Quantum bond vibrations in a C₁₅H₁₁⁻ skeleton with two six-membered rings and one seven-membered ring

In a Su–Schrieffer–Heeger model without Coulomb terms, 16 π electrons in all, each of spin ½, move on 15 carbon atoms, bonded along 1–2–3–4–5–6–1, 3–10–9–8–7–4, 8–15–14–13–12–11–9. The one-electron matrix h has −t on each of the 17 bonds, and each t is the coordinate of its own untruncated oscillator, with the potential (t − 1)²/κ and the quantum ω. In units of an unstrained bond's hopping, κ = 1 and ω = 0.05. Enclose the ground energy E, counted from the free oscillators' zero-point energy.

Bounds are rounded outwards (lower ones down, upper ones up), and both terms of a bond's energy are rounded so as to lower it. The tables' gaps come from the printed numbers.

At t = 1, det(x + h) = (x − 2)(x⁷ − x⁶ − 7x⁵ + 4x⁴ + 14x³ − 3x² − 8x − 1)(x⁷ + 3x⁶ − 3x⁵ − 12x⁴ + 2x³ + 13x² − 3). The occupied Hückel levels are −2.408, −2.000, −1.523, −1.473, −1.129, −1.104, −0.536, 0.136, which before rounding give −20.073. A Lewis structure that doubles 2–3, 4–7, 5–6, 8–15, 9–10, 11–12, 13–14, at t = 2, gives E ≤ −7·3 = −21.

At any geometry the electrons' energy is at least −tr|X| + μ, with X = h − μ, and tr|X| ≤ tr(A + XA⁻¹X)/2 for every matrix A > 0. That is quadratic in the t's, so H lies above a set of softened harmonic oscillators. For μ = 0 and a diagonal A, each atom adds −A/2. A bond gains −ct², with c the mean of 1/A on its two atoms, and its ground energy is −c/(1 − κc) + (ω/2)(√(1 − κc) − 1).
A = 2.5, as in McClelland's bound, gives E ≥ −15·1.25 − 17(0.6667 + 0.0057) = −30.1808. Better, take A = 2.4 on the eleven atoms with two bonds and 2.8 on the four atoms with three bonds:
seven bonds of type 2–2: c = 5/12, 1 − κc = 7/12, energy −0.7143 − 0.006
eight bonds of type 2–3: c = 65/168, 1 − κc = 103/168, energy −0.6311 − 0.0055
two bonds of type 3–3: c = 5/14, 1 − κc = 9/14, energy −0.5556 − 0.005
So E ≥ −(11·2.4 + 4·2.8)/2 − 7·0.7203 − 8·0.6366 − 2·0.5606 = −30.0561.

From above, relaxing the bonds to t = 1 + κp, with p the bond order, moves the levels to −3.77, −3.18, −2.49, −2.37, −1.85, −1.67, −0.99, 0.15, at an elastic cost of 6.157. From the unrounded levels, that determinant gives E ≤ −26.176, and mixing in states with one phonon and one electron–hole pair gives E ≤ −26.217 (20 ms). The unrounded levels' HOMO–LUMO gap goes from 0.458 to 0.953. The tables give upper minus lower bound relative to the upper bound's gain over Hückel, here 6.144. The choice A = |X|, with μ at the Fermi level, makes the inequality exact at one geometry. At the relaxed one its diagonal is 2.20, 2.14, 2.48, 2.48, 2.14, 2.20, 2.05, 2.44, 2.44, 2.05, 1.98, 2.19, 1.98, 2.19, 1.98. The first two rows are worked above, and the last bound is a separate certificate with a full matrix A.
A | E ≥ | gap
a number | −30.1808 | 65%
by number of bonds | −30.0561 | 62%
|X| with every t ≈ 1.59 | no bound: the oscillators are unstable | undefined
|X| at the relaxed geometry | no bound: the oscillators are unstable | undefined
optimized (0.2 s) | −26.398 | 2.9%

The optimized A leaves frequencies of 0.05 to 0.78 times ω. Against the determinant it loses 0.222, 15% of that in the potential's minimum and 85% in zero-point energy, while the phonon admixture gains 0.041. Uncertified:
bonds | Hückel p | relaxed t | mean t in the lower bound
1–2, 5–6 | 0.67 | 1.70 | 1.71
1–6 | 0.64 | 1.62 | 1.60
2–3, 4–5 | 0.59 | 1.59 | 1.57
3–4 | 0.52 | 1.56 | 1.53
3–10, 4–7 | 0.51 | 1.46 | 1.49
7–8, 9–10 | 0.67 | 1.74 | 1.70
8–9 | 0.47 | 1.44 | 1.43
8–15, 9–11 | 0.46 | 1.39 | 1.42
11–12, 14–15 | 0.70 | 1.75 | 1.71
12–13, 13–14 | 0.60 | 1.57 | 1.57

one change | range of relaxed t | E ≥, relaxed A | E ≥, optimized A | E ≤ | gap
ω = 0.03 | as above | unstable | −26.322 | −26.201 | 2.0%
ω = 0.3 | as above | unstable | −27.251 | −26.389 | 14%
ω = 0.5 | as above | unstable | −27.854 | −26.499 | 21%
ω = 1 | as above | unstable | −29.203 | −26.718 | 37%
κ = 0.1 | 1.05 to 1.07 | −20.705 | −20.705 | −20.685 | 3.3%
κ = 0.2 | 1.09 to 1.14 | −21.337 | −21.336 | −21.297 | 3.2%
κ = 0.3 | 1.13 to 1.22 | −21.967 | −21.966 | −21.910 | 3.0%
κ = 1.2 | 1.45 to 1.91 | unstable | −27.690 | −27.455 | 3.2%
κ = 1.5 | 1.53 to 2.16 | unstable | −29.653 | −29.318 | 3.6%